Bounds on the spin states of a tetrahedral d³ complex

The cluster has eight orbitals and nine electrons, with model parameters in eV:
- ion A: orbitals xz, yz, xy, z² and x²−y² at ε = −6.8, with xz, yz and xy raised by 1.5; U = 5, J = 0.8
- ligand L: orbitals xz, yz and xy at ε = 0; no interaction
Each atom has Σ εᵢnᵢ + U Σ nᵢ↑nᵢ↓, plus Kanamori's (U − 5J/2)nᵢnⱼ − 2J Sᵢ·Sⱼ + J(c†ᵢ↑c†ᵢ↓cⱼ↓cⱼ↑ + h.c.) for each pair of its orbitals. The hopping −t Σσ (c†ᵢσ cⱼσ + h.c.) has t = 0.8 for A(xz)–L(xz), A(yz)–L(yz) and A(xy)–L(xy). Ligand orbitals are named after the d orbitals whose symmetry they share.

E(S) is this finite model's lowest energy with total spin S, measured from −11.1 eV, the rounded minimum without hopping. Which spin is lowest, and how much of the Hilbert space does a proof need?

Bounds are rounded outwards (lower ones down, upper ones up, after a tiny safety margin that can shift even round values). Differences and percentages come from the printed numbers.

Write n(s) for an atom with n electrons and spin s. The atomic multiplets used below are
- A: 3(3/2) at −11.1; 3(1/2) at −9.785; 4(2) at −8.6; 4(1) at −6.411, −5.4 and −3; 4(0) at −4.811; 5(5/2) at −3.5; 5(3/2) at −0.4, 0.5 and 2.1; 5(1/2) at 2
- L: 0 for any filling

Sort the states of spin S into classes by the multiplet on each atom. If a state's parts have lengths xₖ, then ⟨H⟩ ≥ Σ fₖxₖ² − 2Σ τₖₗxₖxₗ, where fₖ is class k's atomic energy and τₖₗ, for l < k, is the norm of the hopping between two classes. So this comparison matrix's lowest eigenvalue bounds E(S) from below. H also conserves the parity of the electron count in each of {A(xz), L(xz)}, {A(yz), L(yz)}, {A(xy), L(xy)}, A(z²) and A(x²−y²), so each parity sector can have its own matrix, and E(S) is at least the least of their bounds. Numerically a lowest state lies in (even, even, even, even, odd) for S = 1/2, (even, even, odd, odd, odd) for S = 3/2 and (odd, even, even, odd, odd) for S = 5/2. There the matrix has 33 classes for S = 1/2, 21 classes for S = 3/2 and nine classes for S = 5/2, of which the table lists the main ones.

class | A L | f | τ to earlier rows, S = 1/2 | τ to earlier rows, S = 3/2 | τ to earlier rows, S = 5/2 | x² at the bound, S = 3/2 | true weight
1 | 3(3/2) 6(0) | 0 | no such state | – | no such state | 0.798 | 0.806
2 | 3(1/2) 6(0) | 1.315 | – | no such state | no such state | – | –
3 | 4(2) 5(1/2) | 2.5 | no such state | 1.26 to 1 | – | 0.155 | 0.153
4 | 4(1) 5(1/2) | 4.689 | 1.67 to 2 | no such state | no such state | – | –
5 | 4(1) 5(1/2) | 5.7 | no such state | 1.18 to 1 | no such state | 0.034 | 0.031
6 | 4(0) 5(1/2) | 6.289 | 0.967 to 2 | no such state | no such state | – | –
7 | 5(5/2) 4(0) | 7.6 | no such state | no such state | 0.800 to 3 | – | –
8 | 5(5/2) 4(1) | 7.6 | no such state | 1.24 to 3 | 0.947 to 3 | 0.004 | 0.003
9 | 4(1) 5(1/2) | 8.1 | no such state | 0.462 to 1 | no such state | 0.003 | 0.003
10 | 5(3/2) 4(1) | 10.7 | 1.81 to 4 | no such state | no such state | – | –
11 | 5(3/2) 4(0) | 11.6 | no such state | 1.00 to 3, 0.959 to 5 | no such state | 0.002 | 0.002
12 | 5(3/2) 4(1) | 11.6 | no such state | 0.600 to 3, 1.22 to 5 | 0.980 to 3 | 0.001 | 0.0009
13 | 5(1/2) 4(0) | 13.1 | 1.24 to 4, 0.987 to 6 | no such state | no such state | – | –
14 | 5(3/2) 4(1) | 13.2 | no such state | 0.346 to 3, 0.683 to 5, 0.843 to 9 | 0.566 to 3 | 0.0005 | 0.0003
the rest | … | … | … | … | … | 0.002 | 0.001

With their entries unrounded, the whole matrices' lowest eigenvalues are at least 0.3745, −0.8276 and 2.0765. Next, keep all states below a cut in f. Alone they give an upper bound. Keeping their coupling to the rest, whose own block is replaced by floors from its comparison matrix, gives a lower bound. For S = 3/2 the cuts keep 3, 18, 85, 163 and 532 of 1344 states. The last row is a verified diagonalization, and the others took 53 s in all.

method | E(1/2) | E(3/2) | E(5/2)
classes by charge alone | ≥ 0.292 | ≥ −1.079 | ≥ 2.138
classes by multiplet | ≥ 0.367 | ≥ −0.847 | ≥ 1.992
classes by multiplet and parity | ≥ 0.374 | ≥ −0.828 | ≥ 2.076
cut at 1 eV | ≥ 0.374 | [−0.828, 0.001] | ≥ 2.076
cut at 3 eV | [0.374, 1.315] | [−0.828, −0.528] | [2.076, 2.501]
cut at 6 eV | [0.374, 0.625] | [−0.828, −0.714] | [2.135, 2.501]
cut at 10 eV | [0.374, 0.486] | [−0.817, −0.759] | [2.204, 2.330]
cut at 16 eV | [0.388, 0.394] | [−0.809, −0.806] | [2.223, 2.229]
all states | [0.3901, 0.3902] | [−0.8079, −0.8078] | [2.2236, 2.2237]

For S = 3/2 the multiplet bound in the sector shown misses the last row's upper end by 0.0198 eV, or 2.5% of |E(3/2)|, which measures the gain from hopping. Making the true state's couplings between classes all negative changes nothing, so the slack comes from its parts not attaining the norms and floors. Finer classes needn't help: for S = 5/2, splitting the charge classes by multiplet lowers the bound. The ground state is a quartet, as the same diagonalization puts the spins not shown at or above 7.55 eV, and the doublet is 1197.9 to 1198.1 meV higher. Given its upper bound, the rows down to classes by charge alone already exclude the other spins shown.

With every hopping scaled, the bound by multiplet and parity and a numerical eigenvector give these brackets.

factor | E(1/2) | E(3/2) | E(5/2) | width/|E(3/2)|
0.25 | [1.25147, 1.25156] | [−0.05643, −0.05631] | [2.4727, 2.4824] | 0.21%
0.5 | [1.0657, 1.0670] | [−0.2210, −0.2194] | [2.391, 2.430] | 0.73%
1.5 | [−0.658, −0.595] | [−1.728, −1.650] | [1.578, 1.895] | 4.7%
2 | [−1.952, −1.798] | [−2.860, −2.668] | [0.924, 1.460] | 7.2%